Bounds from closed walks for the attractive Hubbard model on the square lattice with flux π at n = 1

Spin-½ electrons move on an infinite two-dimensional lattice with sites A and B in each cell. Each cell's bonds, with the far end's cell offset in brackets, are of two types:
  α: A–B, B–A(1,0), with t = 1
  β: A–A(0,1), with t = 1; B–B(0,1), with t = −1
Each site has four bonds.

  H = −Σ_bonds t T_ij + Σ_sites U d_i,

with T_ij = Σ_σ (c†_iσ c_jσ + h.c.), n_i = n_i↑ + n_i↓ and d_i = n_i↑ n_i↓. Here U = −6. There is n = 1 electron per site, and e is the ground-state energy per site. What do closed walks prove about e and ⟨d⟩?

Bounds are rounded outwards (lower ones down, upper ones up). Gaps come from the printed bounds, as does the percentage after “at least”, which is rounded down.

The Langer–Mattis bound. The lattice is bipartite, so averaging over particle–hole conjugation makes every ⟨n_iσ⟩ = ½. Then b_iσ = (2n_i,−σ − 1)c_iσ has {b, b†} = 1 and ⟨{c, b†}⟩ = 0, so c and b obey Pauli's principle as two orbitals would. Since d = (c†b + b†c)/4 + n_σ/2, H is quadratic in them apart from U/4 per site, and a level ε of the hopping matrix gives the block [[ε, −0.75], [−0.75, 0]] for each spin. Filling the negative levels gives
  e ≥ −1.5 − avg √(ε² + 2.25),
where avg is the mean over that matrix's spectrum. The Fermi sea in a staggered potential ±Δ, averaged over its sign, has ⟨d_i⟩ = ¼ + m_i², m_i being its staggered shift of ⟨n_i↑⟩. With |U|m² ≥ 2Δm − Δ²/|U|,
  e ≤ −1.5 + Δ²/6 − avg √(ε² + Δ²).

At wave vector k the levels solve ε² − 4 − 2 cos k₁ − 2 cos 2k₂ = 0. Let w count the walks of j steps to each site, weighted by the product of their t. Then Σw², averaged over the start, is M_2j = avg ε^2j.
  From A (and likewise B), by j:
    1: 1 on B(−1,0), A(0,−1), B, A(0,1). Σw² = 4.
    2: 4 on A; 1 on A(−1,0), A(0,−2), A(0,2), A(1,0). Σw² = 20.
    3: 5 on B(−1,0), A(0,−1), B, A(0,1); 1 on B(−2,0), B(−1,−2), A(−1,−1), A(−1,1), B(−1,2), A(0,−3), B(0,−2), B(0,2), A(0,3), A(1,−1), B(1,0), A(1,1). Σw² = 112.
    4: 20 on A; 8 on A(−1,0), A(0,−2), A(0,2), A(1,0); 2 on A(−1,−2), A(−1,2), A(1,−2), A(1,2); 1 on A(−2,0), A(0,−4), A(0,4), A(2,0). Σw² = 676.
    5: 28 on 4 sites; 10 on 8 sites; 9 on 4 sites; 2 on 8 sites; 1 on 12 sites. Σw² = 4304.
    6: 112 on A; 57 on 4 sites; 24 on 4 sites; 12 on 4 sites; 3 on 8 sites; 1 on 4 sites. Σw² = 28496.
So M_2 = 4, M_4 = 20, M_6 = 112, M_8 = 676, M_10 = 4304 and M_12 = 28496.

In x = ε², the square root has negative even derivatives and positive odd ones. So Gauss's quadrature overestimates its mean, and Radau's, with an extra node at x = 0, underestimates it.
  One Gauss node, at M_2: e ≥ −1.5 − √(4 + 2.25) ≥ −4.0000.
  One Radau node, at M_4/M_2 = 5 with weight M_2²/M_4 = 0.8, and Δ = 2.3: −1.5 + 529/600 − (0.2) × 2.3 − (0.8)√(5 + 5.29) gives e ≤ −3.6445.
More nodes are zeros of the orthogonal polynomials P_(j+1) = εP_j − a_j P_(j−1), with a_j = 4, 1, 3, 5/3, 7/3, 57/35. Each sum is of weight × square root, and its bound is certified from unrounded values.
  Gauss, to M_6: x² − 8x + 12 = 0 at 2.00000 and 6.00000; 0.50000 × 2.06155 + 0.50000 × 2.87228 ≈ 2.46692, so e ≥ −3.9670.
  Radau, to M_8, Δ = 2.3: 3x² − 29x + 61 = 0 at 3.09328 and 6.57338; 0.08197 × 2.30000 + 0.58463 × 2.89539 + 0.33340 × 3.44433 ≈ 3.02960, so e ≤ −3.6479.
  Gauss, to M_10: x³ − 12x² + 39x − 28 = 0 at 1.00000, 4.00000 and 7.00000; 0.22222 × 1.80278 + 0.55556 × 2.50000 + 0.22222 × 3.04138 ≈ 2.46537, so e ≥ −3.9654.
  Radau, to M_12, Δ = 2.3: 35x³ − 477x² + 1916x − 2139 = 0 at 1.86049, 4.55231 and 7.21576; 0.04441 × 2.30000 + 0.29949 × 2.67404 + 0.48488 × 3.13725 + 0.17122 × 3.53635 ≈ 3.02967, so e ≤ −3.6480.
Walks of 16, 24 or 32 steps give −3.9653 ≤ e ≤ −3.6480, in <0.1 s. By Radau's rule the lower formula is at most −3.9652.

Anderson's bound instead spreads one cell of H − μN over equivalent terms of an operator h on the sites A00 B00 A01 B01 B02 A11, numbered from 1, and takes its lowest level over all particle numbers. Symmetries may change signs of c, so within a type a hopping on a bond of opposite t counts with a minus sign. Sites are named by position, so B10 is site B of cell (1,0). The best weights, at μ = −3, round to
  h = −0.04 T_12 − 1.03 T_34 − 0.93 T_46 − 0.04 T_13 + 1.03 T_24 + 0.93 T_45 + 0.06 d_1 − 0.68 d_2 − 0.68 d_3 − 10.7 d_4 − 0.03 n_1 + 0.34 n_2 + 0.34 n_3 + 5.35 n_4.
With 0, 1, 2, … electrons the lowest levels are about 0.00, −0.51, −1.946, −1.987, −1.987, −1.987, −1.987, −1.987, −1.987, −1.987, −1.946, −0.51, 0.00. The proved minimum gives e ≥ [−1.9872 − 3 × 2]/2 = −3.9936. A separate certificate, not shown, has less rounded coefficients, and its own minimum over all particle numbers gives −3.9925.
Below, U varies, and the best bounds' gap is relative to U/2 minus the upper bound.
U | Langer–Mattis | cluster | upper bound | gap
−1.5 | −2.3336 | −2.4099 | −2.2901 | 2.8%
−3 | −2.8245 | −2.8861 | −2.6655 | 14%
−6 | −3.9653 | −3.9925 | −3.6480 | 49%
−12 | −6.5948 | −6.5488 | −6.3309 | 66%
−24 | −12.3226 | −12.2525 | −12.1663 | 52%
The cluster is better at U = −12 and −24. At large |U| the two formulas tend to U/2 − 8/|U| and U/2 − 4/|U|.

At U = −6, a matrix-product state of bond dimension 120 on independent strips improves the upper bound to −3.6904, so at least 13% of the gap between the two 32-step bounds lies on the upper side. Thus −3.9653 ≤ e ≤ −3.6904. The lower bound comes from walks of 32 steps, by a separate certificate that is not shown. Since e is concave in U with slope ⟨d⟩, the chord to U = −1.5 gives ⟨d⟩ ≥ (−2.3336 + 3.6904)/4.5 ≥ 0.301, and that to U = −24 gives ⟨d⟩ ≤ (−3.6904 + 12.2525)/18 ≤ 0.476. Uncertified, the lower formula's slope is 0.407, and the best trial state has 0.395.